Uncertainty principles compared for a three-term power-law potential in three dimensions

(a) A particle in three dimensions has H = −∇² + V with V = 4r − 2/r + 4/r² (ħ²/2m = 1). E₀ is its lowest energy with angular momentum ℓ = 1. Find which inequalities for the kinetic energy T bound E₀, and how well.
(b) As in (a), with V = 4r − 16/r + 4/r².

Bounds are rounded outwards (lower ones down, upper ones up). Gaps and percentages come from the rounded numbers as printed.

(a) Writing ψ = rYf(r), with Y a spherical harmonic, makes f a radial function in 5 dimensions, with ∇²f = f″ + 4f′/r and weight r⁴.

The radial field r^q has divergence (q + 4)r^(q − 1), so Cauchy–Schwarz gives 4T⟨r^(2q)⟩ ≥ (q + 4)²⟨r^(q − 1)⟩². The power means ⟨r^k⟩^(1/k) grow with k.

Hardy, q = −1. T ≥ (9/4)⟨1/r²⟩, so H ≥ U = 4r − 2/r + 25/(4r²), and
  r²(U − 22/3) = 4r³ − 22r²/3 − 2r + 25/4 = (r − 4/3)²(4r + 26/9) + (4/9)(r − 19/12)² ≥ 0
gives E₀ ≥ 22/3 > 7.33.

Coulomb, q = 0. With s = 1/⟨1/r⟩, T ≥ 4/s², while ⟨r⟩ ≥ s, ⟨1/r⟩ = 1/s and ⟨1/r²⟩ ≥ 1/s². So ⟨H⟩ ≥ F = 4s − 2/s + 8/s², and
  s²(F − 41/5) = 4s³ − 41s²/5 − 2s + 8 = (s − 3/2)²(4s + 3) + (4/5)(s − 5/4)² ≥ 0
gives E₀ ≥ 41/5 = 8.2.

Heisenberg, q = 1. With s = √⟨r²⟩, T ≥ 25/(4s²). But ⟨r⟩ ≤ s and ⟨1/r⟩ ≥ 1/s point the wrong way for 4r and −2/r, so the minimum of 4s − 2/s + 41/(4s²), about 9.151, is not shown to be a bound.

Sharing T. A share α holds off the attraction, as αT − 2⟨1/r⟩ ≥ −1/(4α) by q = 0, and the rest uses q = 1/2, with s = ⟨r⟩ and T ≥ 81/(16s²). The best share is near 0.34. For α = 1/3 the rest is at least F = 4s + 59/(8s²), and
  s²(F − 37/4) = 4s³ − 37s²/4 + 59/8 = (s − 3/2)²(4s + 1/2) + (9/4)(s − 5/3)² ≥ 0
gives E₀ ≥ −3/4 + 37/4 = 17/2 = 8.5.

Upper bound. The mean energy of any trial state is at least E₀. The state f = r e^(−a²r²/2) has ⟨rⁿ⁺²⟩/⟨rⁿ⟩ = (n + 7)/(2a²) and ⟨r⟩ = 16/(5√π·a), and kinetic energy 19a²/10. So ⟨H⟩ = 19a²/10 + 64/(5√π·a) − 32a/(15√π) + 8a²/5, which has a minimum near a = 1.07, and a = 11/10 gives E₀ ≤ 2299/1000 + 128/(11√π) − 176/(75√π) + 242/125 < 9.48.

A more flexible state does better. Take f = (1 − r/4)φ with φ = r^(5/2) e^(−5r/2), so that f′/φ = 5r/8 − 27/8 + 5/(2r). Averaging over the normalized φ², ⟨rⁿ⁺¹⟩/⟨rⁿ⟩ = (n + 10)/5, so ⟨1/r²⟩ = 25/72, ⟨1/r⟩ = 5/9, ⟨r⟩ = 2, ⟨r²⟩ = 22/5 and ⟨r³⟩ = 264/25. Then
  norm = ⟨r²/16 − r/2 + 1⟩ = 11/40 − 1 + 1 = 11/40
  kinetic = ⟨25r²/64 − 135r/32 + 929/64 − 135/(8r) + 25/(4r²)⟩ = 55/32 − 135/16 + 929/64 − 75/8 + 625/288 = 341/576
  potential = ⟨r³/4 − 2r² + 31r/8 + 5/4 − 4/r + 4/r²⟩ = 66/25 − 44/5 + 31/4 + 5/4 − 20/9 + 25/18 = 301/150
and E₀ ≤ (341/576 + 301/150)/(11/40) = 37421/3960 < 9.45.

So 8.50 ≤ E₀ ≤ 9.45, a gap of 27% of the height above the bottom of the well (3.55). Numerically (uncertified) E₀ ≈ 9.434. On the same scale the lower bounds 7.33, 8.20 and 8.50 miss it by 59%, 35% and 26%, and the upper bounds 9.48 and 9.45 by 1.3% and 0.45%.

(b) Hardy, q = −1. T ≥ (9/4)⟨1/r²⟩, so H ≥ U = 4r − 16/r + 25/(4r²), and
  r²(U + 22/3) = 4r³ + 22r²/3 − 16r + 25/4 = (r − 2/3)²(4r + 50/9) + (64/9)(r − 35/48)² ≥ 0
gives E₀ ≥ −22/3 > −7.334.

Coulomb, q = 0. With s = 1/⟨1/r⟩, T ≥ 4/s², while ⟨r⟩ ≥ s, ⟨1/r⟩ = 1/s and ⟨1/r²⟩ ≥ 1/s². So ⟨H⟩ ≥ F = 4s − 16/s + 8/s², and
  s²(F + 22/5) = 4s³ + 22s²/5 − 16s + 8 = (s − 4/5)²(4s + 22/5) + (32/5)(s − 9/10)² ≥ 0
gives E₀ ≥ −22/5 = −4.4.

Heisenberg, q = 1. With s = √⟨r²⟩, T ≥ 25/(4s²). But ⟨r⟩ ≤ s and ⟨1/r⟩ ≥ 1/s point the wrong way for 4r and −16/r, so the minimum of 4s − 16/s + 41/(4s²), about −1.754, is not shown to be a bound. Numerically it lies above E₀.

Sharing T. A share α holds off the attraction, as αT − 16⟨1/r⟩ ≥ −16/α by q = 0, and the rest uses q = 1/2, with s = ⟨r⟩ and T ≥ 81/(16s²). The best share is near 1. For α = 19/20 the rest is at least F = 4s + 1361/(320s²), and
  s²(F − 77/10) = 4s³ − 77s²/10 + 1361/320 = (s − 5/4)²(4s + 3/10) + 2(s − 11/8)² + 1/320 ≥ 0
gives E₀ ≥ −320/19 + 77/10 = −1737/190 > −9.143.

Upper bound. Take f = φ = r^(4/3) e^(−11r/3), so that f′/φ = 4/(3r) − 11/3. Averaging over the normalized φ², ⟨rⁿ⁺¹⟩/⟨rⁿ⟩ = (3n + 23)/22, so ⟨1/r²⟩ = 121/85, ⟨1/r⟩ = 11/10 and ⟨r⟩ = 23/22. Then
  kinetic = ⟨121/9 − 88/(9r) + 16/(9r²)⟩ = 121/9 − 484/45 + 1936/765 = 1331/255
  potential = ⟨4r − 16/r + 4/r²⟩ = 46/11 − 88/5 + 484/85 = −7222/935
and E₀ ≤ 1331/255 − 7222/935 = −1405/561 < −2.504.

So −4.400 ≤ E₀ ≤ −2.504, a gap of 16% of the height above the bottom of the well (11.5). Numerically (uncertified) E₀ ≈ −2.5152. On the same scale the lower bounds −7.334, −4.400 and −9.143 miss it by 42%, 16% and 58%, and the upper by 0.097%.